Barta bounds for the 5gφ level of CB¹⁰⁺ at R = 3

An electron in ℝ³ has H = −½Δ − 6/r_A − 5/r_B in atomic units, with A and B fixed 3 apart. With ξ = (r_A+r_B)/3 and η = (r_B−r_A)/3, 5gφ is ρ³e^(3iφ)f(ξ)g(η), in cylindrical ρ and φ, where f has no node and g has one node. We enclose its energy E without any integral.

Bounds are rounded outwards (lower ones down, upper ones up). Gaps come from the printed bounds.

For E = −(2/9)p², 2r_Ar_B(H−E) acts on fg as the sum of
X = −(ξ²−1)∂² − 8ξ∂ + p²(ξ²−1) − 33ξ and Y = −(1−η²)∂² + 8η∂ + p²(1−η²) − 3η.
X's lowest eigenvalue α and Y's second β grow with p and cancel at 5gφ, so α + β ≥ 0 at some p proves E ≥ −(2/9)p². Barta's inequality, applied between the nodes, keeps them within the ranges of Xf/f and Yg/g for trial functions with the right numbers of nodes. These ratios have poles unless Xf and Yg vanish at the nodes.

From below, take p = 3.12, t = (ξ−1)/(ξ+1) in [0,1), and f = (ξ+1)^(1.29) e^(−3.12ξ)h(t). Then Xf/f has the term (6.24×5.29 − 33)ξ ≥ 0.0096, and the rest is −13.2096 − 5.5341t − [t(1−t)²h″ + (4 − 11.9t − 4.58t²)h′]/h. Put h = exp(∫v dt) with v = 0.37. That makes the rest
−14.6896 − 1.268t + 1.9684t² − 0.1369t³,
whose turning and end values are −14.6896 at t = 0, −14.8986 at 0.33 and −14.1261 at 1. Adding the ξ term's 0.0096, α ≥ −14.890.
Put g = (η−0.1)exp(∫v dη) with v = ℓ + (η−0.1)(0.9 − 0.06η), where ℓ ≈ 0.4040 has the least degree that makes Yg vanish at 0.1. Then Yg/g = 9.7344 − 3η − 9.7344η² − (1−η²)(1.0046 + 0.4490η + 0.7832η² − 0.1087η³ + 0.0036η⁴) + 8η(0.3140 + 0.906η − 0.06η²) − (−6.2808 − 0.9281η − 1.8η² + 0.12η³), the last bracket coming from differentiating the factor (η−0.1). That is
15.0106 − 0.0086η − 0.4649η² − 0.0422η³ + 0.7796η⁴ − 0.1087η⁵ + 0.0036η⁶,
whose turning and end values are 15.4884 at η = −1, 14.9561 at −0.50, 15.0106 at −0.01, 14.9216 at 0.60 and 15.1692 at 1. So β ≥ 14.921, α + β ≥ 0.031, and E ≥ −(2/9)(3.12)² ≥ −2.1632. Here and below, coefficients are shown rounded, but each step and value uses the exact ones.

From above, take p = 3.08, and f = (ξ+1)^(1.35) e^(−3.08ξ)h(t). Then Xf/f has the term (6.16×5.35 − 33)ξ ≤ −0.044, and the rest is −13.716 − 5.873t − [t(1−t)²h″ + (4 − 11.62t − 4.7t²)h′]/h. Put h = exp(∫v dt) with v = 0.36. That makes the rest
−15.156 − 1.819t + 1.951t² − 0.130t³,
whose turning and end values are −15.156 at t = 0, −15.594 at 0.49 and −15.153 at 1. Adding the ξ term's −0.044, α ≤ −15.19.
Put g = (η−0.1)exp(∫v dη) with v = ℓ + (η−0.1)(0.85 − 0.04η), where ℓ ≈ 0.404 has the least degree that makes Yg vanish at 0.1. Then Yg/g = 9.486 − 3η − 9.486η² − (1−η²)(0.956 + 0.465η + 0.704η² − 0.068η³ + 0.002η⁴) + 8η(0.319 + 0.854η − 0.04η²) − (−6.381 − 0.888η − 1.7η² + 0.08η³)
= 14.911 − 0.025η − 0.702η² + 0.133η³ + 0.702η⁴ − 0.068η⁵ + 0.002η⁶,
whose turning and end values are 14.872 at η = −1, 14.717 at −0.74, 14.912 at −0.02, 14.752 at 0.67 and 14.953 at 1. So β ≤ 14.96, α + β ≤ −0.23, and E ≤ −(2/9)(3.08)² ≤ −2.108.

At p = 3.12, α's floor −14.890 becomes −18.74 without the coefficient 0.37. At p = 3.12, β's floor 14.921 becomes 13.40 with the node 0.1 at 0.05, 13.83 with the node 0.1 at 0.15, 7.56 without the coefficient 0.9 and 14.878 without the coefficient −0.06. Without (ξ+1)^(1.29), Xf/f would fall like −8.04ξ and give no bound.

Tuning p, the nodes and the polynomials in the two exponents, of the listed degrees in t and η, gives these bounds on E. It starts from a fit to the finite-difference results below. The slack is how far the floors lie under α and β at the true p.
degrees | lower | upper | gap/(−E) | slack under α, β | time
0, 1 | −2.94 | −1.88 | 49% | 4, 7 | 60 ms
0, 2 | −2.37 | −2.02 | 16% | 4, 0.07 | 0.1 s
1, 3 | −2.160 | −2.128 | 1.5% | 0.02, 0.03 | 0.2 s
1, 4 | −2.159 | −2.135 | 1.1% | 0.02, 0.005 | 0.2 s
2, 5 | −2.15706 | −2.15656 | 0.023% | 0.003, 0.002 | 0.2 s
3, 7 | −2.156749 | −2.156718 | 0.0014% | 4×10⁻⁵, 2×10⁻⁵ | 0.3 s
4, 9 | −2.15674495 | −2.15674413 | 3.8×10⁻⁵% | 7×10⁻⁶, 1×10⁻⁶ | 0.3 s

Finite differences, uncertified, give E ≈ −2.15674 and α = −β ≈ −14.95, with g vanishing at η ≈ 0.101.